Two-electron density-matrix bounds for dioxygen difluoride (FOOF) with O1–F1 at 1.8 Å, (6e, 6o)

The model geometry is C2, with these bond lengths in Å: O1–F1, O2–F2 1.47; O1–O2 1.24. Angle: F1–O1–O2 109°. Dihedral: F1–O1–O2–F2 −87°. From there O1–F1 is set to 1.8 Å, the pieces moving rigidly. H is the Coulomb Hamiltonian of 6 electrons in the 6 natural orbitals of a singlet CASSCF/cc-pVDZ solution, with 14 inner orbitals kept full. This finite model is defined by its integrals in double precision, and its lower bounds say nothing about the continuum.

Orbitals (main atomic weights):
1: σ(O1–O2); O1 2p 48%, O2 2p 48%
2: σ(O2–F2); F2 2p 55%, O2 2p 42%
3: σ(O1–F1); F1 2p 54%, O1 2p 40%
4: σ*(O1–F1); O1 2p 47%, F1 2p 44%
5: σ*(O2–F2); O2 2p 46%, F2 2p 40%
6: σ*(O1–O2); O1 2p 39%, O2 2p 37%

The determinant Φ with occupations |222000⟩ lies at −348.1614 hartree. E is H's lowest singlet eigenvalue, in millihartree (mEh) from there, and −E will be called the correlation energy. How closely does each positivity condition bound E, and what does it forbid?

Energy bounds are rounded outwards (lower ones down, upper ones up). The gaps and percentages that follow come from the printed numbers, and are rounded down where marked ≥.

⟨H⟩ is linear in the one- and two-electron density matrices (the moments), so its minimum under conditions that every state obeys is a lower bound, here certified in interval arithmetic. The minimizing moments are called the optimum. With annihilators a, occupations n = a†a and their total N, ⟨B†B⟩ ≥ 0 for any linear combination B of monomials aa (D), a†a† (Q) or a†a (G). For aaa (T1) or a†aa (T2), the three-electron terms cancel in ⟨B†B + BB†⟩ ≥ 0. The moments are spin-invariant, and obey the sum rules ⟨X(N − 6)⟩ = ⟨XS_z⟩ = 0 for X = 1 or a†a. So the 6 electrons form 6 singlet and 9 triplet pairs, as do the 6 holes. The 372 distinct moments fill blocks of these sizes.
operators | size
D, Q, spin 0 | 21
D, Q, spin 1 | 15
G, spin 0 | 36
G, spin 1 | 36
T1, spin 1/2 | 70
T1, spin 3/2 | 20
T2, spin 1/2 | 216
T2, spin 3/2 | 90

H couples Φ by V = 274 mEh to a function with occupations |220200⟩ that lies Δ = 462 above it, so those two alone reach about Δ/2 − √(V² + Δ²/4) = −127. Full CI (175 singlet functions) gives a state Ψ with the leading weights |222000⟩ 0.766, |220200⟩ 0.160, |202020⟩ 0.046, |022002⟩ 0.0099, |200220⟩ 0.0097, |020202⟩ 0.0022 and occupations 1.969, 1.883, 1.653, 0.347, 0.118, 0.030. Ψ proves E ≤ −229.251 and is numerically exact, so a lower bound's gap to that is its own slack. Among cheaper upper bounds, CISD (55 functions) gives −204, CISDT (120 functions) gives −205 and CISDTQ (165 functions) gives −228.66.

In the ladder, Pauli caps each spin orbital at one electron. An eigenvalue is the least value of a condition's mean square over B with coefficients of norm 1, and the last column has those below −10⁻⁵ of the next two conditions, at each optimum.
conditions | E ≥ | gap | gap over −E | seconds | eigenvalues
D | −1994 | 1764.749 | 770% | 0.05 | Q −2.0, G −6.0
D+Pauli | −1716 | 1486.749 | 649% | 0.05 | Q −1.0, G −2.8
DQ | −696 | 466.749 | 204% | 0.06 | G −1.5, T1 −0.49
DG | −236.55 | 7.299 | 3.2% | 0.1 | Q −0.056, T1 −0.051
DQG | −234.71 | 5.459 | 2.4% | 0.1 | T1 −0.0071, T2 −0.011
DQG+T1 | −231.28 | 2.029 | 0.89% | 0.2 | T2 −0.0046
DQG+T2 | −229.520 | 0.269 | 0.12% | 1 | –
DQG+T1+T2 | −229.519 | 0.268 | 0.12% | 1.1 | –

D alone lets orbital 1 [σ(O1–O2)] hold 2.80 electrons, and Pauli closes 16% of the D gap.

The D+Pauli optimum violates Q, for example on orbital 1 [σ(O1–O2)]. For B = a†₁↑a†₁↓, B†B = (1−n₁↑)(1−n₁↓) = 1 − n₁↑ − n₁↓ + n₁↑n₁↓ has the mean 0.014 in Ψ, but −0.980 in that optimum. In all, Q closes 69% of the D+Pauli gap. Imposing this inequality alone gives E ≥ −1498, or 21% of the gain from Q.

The DQ optimum violates G, for example on orbitals 2 [σ(O2–F2)], 3 [σ(O1–F1)], 4 [σ*(O1–F1)] and 5 [σ*(O2–F2)]. Take B₁ = a†₃↑a₂↓ and B₂ = a†₄↑a₅↓.
rounded mean of | Ψ | DQ
B₁†B₁ = n₂↓(1−n₃↑) = n₂↓ − n₂↓n₃↑ | 0.163 | 0.245
B₂†B₂ = (1−n₄↑)n₅↓ = n₅↓ − n₄↑n₅↓ | 0.048 | 0.235
B₁†B₂ = a†₂↓a₃↑a†₄↑a₅↓ = a†₂↓a†₄↑a₅↓a₃↑ | 0.004 | −0.647
In the last column the cross term's size exceeds the Cauchy–Schwarz limit √(0.245×0.235) = 0.240. For B = B₁ + B₂, ⟨B†B⟩ = 0.245 + 0.235 − 2×0.647 = −0.814, against 0.219 in Ψ. In all, G closes 99% of the DQ gap. Imposing this 2×2 block alone gives E ≥ −667, or 6.3% of the gain from G. All of G on these 4 orbitals gives E ≥ −481, or 47% of that gain.

The DG optimum violates Q, for example on orbitals 1 [σ(O1–O2)], 3 [σ(O1–F1)] and 4 [σ*(O1–F1)]. Take B₁ = a†₄↑a†₄↓, B₂ = a†₃↑a†₃↓ and B₃ = a†₁↑a†₁↓.
rounded mean of | Ψ | DG
B₁†B₁ = (1−n₄↑)(1−n₄↓) = 1 − n₄↑ − n₄↓ + n₄↑n₄↓ | 0.825 | 0.825
B₂†B₂ = (1−n₃↑)(1−n₃↓) = 1 − n₃↑ − n₃↓ + n₃↑n₃↓ | 0.173 | 0.171
B₃†B₃ = (1−n₁↑)(1−n₁↓) = 1 − n₁↑ − n₁↓ + n₁↑n₁↓ | 0.014 | 0.017
B₁†B₂ = a₄↓a₄↑a†₃↑a†₃↓ = a†₃↑a†₃↓a₄↓a₄↑ | −0.377 | −0.376
B₁†B₃ = a₄↓a₄↑a†₁↑a†₁↓ = a†₁↑a†₁↓a₄↓a₄↑ | −0.004 | −0.044
B₂†B₃ = a₃↓a₃↑a†₁↑a†₁↓ = a†₁↑a†₁↓a₃↓a₃↑ | 0.002 | −0.013
For B = B₁ + 2B₂ + 2B₃, the last column gives ⟨B†B⟩ = 0.825 + 4×0.171 + 4×0.017 − 4×0.376 − 4×0.044 − 8×0.013 = −0.207, against 0.065 in Ψ. In all, Q closes 25% of the DG gap. Imposing this 3×3 block alone gives E ≥ −236.12, or 23% of the gain from Q. All of Q on these 3 orbitals gives E ≥ −235.88, or 36% of that gain.

The DQG optimum violates T1, for example on orbitals 1 [σ(O1–O2)], 4 [σ*(O1–F1)] and 6 [σ*(O1–O2)]. For B = a₆↑a₄↑a₁↑ (braces are anticommutators), {B†, B} = n₁↑n₄↑n₆↑ + (1−n₁↑)(1−n₄↑)(1−n₆↑) = 1 − n₁↑ − n₄↑ − n₆↑ + n₁↑n₄↑ + n₁↑n₆↑ + n₄↑n₆↑ has the rounded mean 0.000 in Ψ, but −0.002 in that optimum. In all, T1 closes 63% of the DQG gap. Imposing this inequality alone gives E ≥ −234.65, or 1.7% of the gain from T1. All of T1 on these 3 orbitals gives E ≥ −234.58, or 3.8% of that gain.

The DQG optimum violates T2, for example on orbitals 1 [σ(O1–O2)], 3 [σ(O1–F1)] and 6 [σ*(O1–O2)]. For B = a†₃↓a₆↑a₁↑, {B†, B} = n₁↑(1−n₃↓)n₆↑ + (1−n₁↑)n₃↓(1−n₆↑) = n₃↓ − n₁↑n₃↓ + n₁↑n₆↑ − n₃↓n₆↑ has the mean 0.001 in Ψ, but −0.002 in that optimum. In all, T2 closes 95% of the DQG gap. Imposing this inequality alone gives E ≥ −234.65, or 1.2% of the gain from T2. All of T2 on these 3 orbitals gives E ≥ −234.55, or 3.1% of that gain.

The DQG+T1 optimum violates T2, for example on orbitals 3 [σ(O1–F1)], 4 [σ*(O1–F1)] and 5 [σ*(O2–F2)]. Take B₁ = a†₃↓a₄↓a₄↑, B₂ = n₃↓a₃↑, B₃ = n₄↑a₃↑ and B₄ = n₅↑a₃↑, with {B₁†, B₄} = 0.
rounded mean of | Ψ | DQG+T1
{B₁†, B₁} = (1−n₃↓)n₄↑n₄↓ + n₃↓(1−n₄↑)(1−n₄↓) = n₃↓ − n₃↓n₄↑ − n₃↓n₄↓ + n₄↑n₄↓ | 0.99802 | 0.99764
{B₂†, B₂} = n₃↑n₃↓ + (1−n₃↑)n₃↓ | 0.82649 | 0.82679
{B₃†, B₃} = n₃↑n₄↑ + (1−n₃↑)n₄↑ | 0.17355 | 0.17338
{B₄†, B₄} = n₃↑n₅↑ + (1−n₃↑)n₅↑ | 0.05885 | 0.06019
{B₁†, B₂} = a†₄↑a†₄↓a₃↓a†₃↓a₃↓a₃↑ = a†₄↑a†₄↓a₃↓a₃↑ | −0.37721 | −0.37672
{B₁†, B₃} = a†₄↑a₄↑a₃↑a†₄↑a†₄↓a₃↓ = −a†₄↑a†₄↓a₃↓a₃↑ | 0.37721 | 0.37672
{B₂†, B₃} = n₃↑n₃↓n₄↑ + (1−n₃↑)n₃↓n₄↑ = n₃↓n₄↑ | 0.00073 | 0.00086
{B₂†, B₄} = n₃↑n₃↓n₅↑ + (1−n₃↑)n₃↓n₅↑ = n₃↓n₅↑ | 0.04853 | 0.05864
{B₃†, B₄} = n₃↑n₄↑n₅↑ + (1−n₃↑)n₄↑n₅↑ = n₄↑n₅↑ | 0.01016 | 0.00131
For B = 4B₁ + 2B₂ − 9B₃ − 2B₄, the last column gives ⟨B†B + BB†⟩ = 16×0.99764 + 4×0.82679 + 81×0.17338 + 4×0.06019 − 16×0.37672 − 72×0.37672 − 36×0.00086 − 8×0.05864 + 36×0.00131 = −0.05034, against 0.32399 in Ψ. In all, T2 closes 87% of the DQG+T1 gap. Imposing this 4×4 block alone gives E ≥ −231.242, or 2.2% of the gain from T2. All of T2 on these 3 orbitals gives E ≥ −231.201, or 4.5% of that gain.

The optima's moments, here and above, are uncertified. In this selection, n with no arrow counts both spins.
rounded mean of | Ψ | DQG+T1+T2 | DQG+T1 | DQG | DQ
n₁ | 1.969 | 1.969 | 1.967 | 1.965 | 1.688
n₂ | 1.883 | 1.882 | 1.880 | 1.879 | 1.091
n₃ | 1.653 | 1.653 | 1.654 | 1.653 | 1.066
n₄ | 0.347 | 0.347 | 0.347 | 0.347 | 0.934
n₅ | 0.118 | 0.118 | 0.120 | 0.121 | 0.909
n₆ | 0.030 | 0.030 | 0.032 | 0.034 | 0.312
a†₄↑a†₄↓a₃↓a₃↑ | −0.377 | −0.377 | −0.377 | −0.377 | −0.043
a†₅↑a†₅↓a₂↓a₂↑ | −0.231 | −0.231 | −0.233 | −0.234 | −0.030
a†₆↑a†₆↓a₁↓a₁↑ | −0.113 | −0.113 | −0.114 | −0.117 | −0.267

So −229.519 ≤ E ≤ −229.251. CISD provably holds at least 204/234.71 ≥ 86.9% of the correlation energy by DQG, and 204/229.519 ≥ 88.8% by DQG+T1+T2.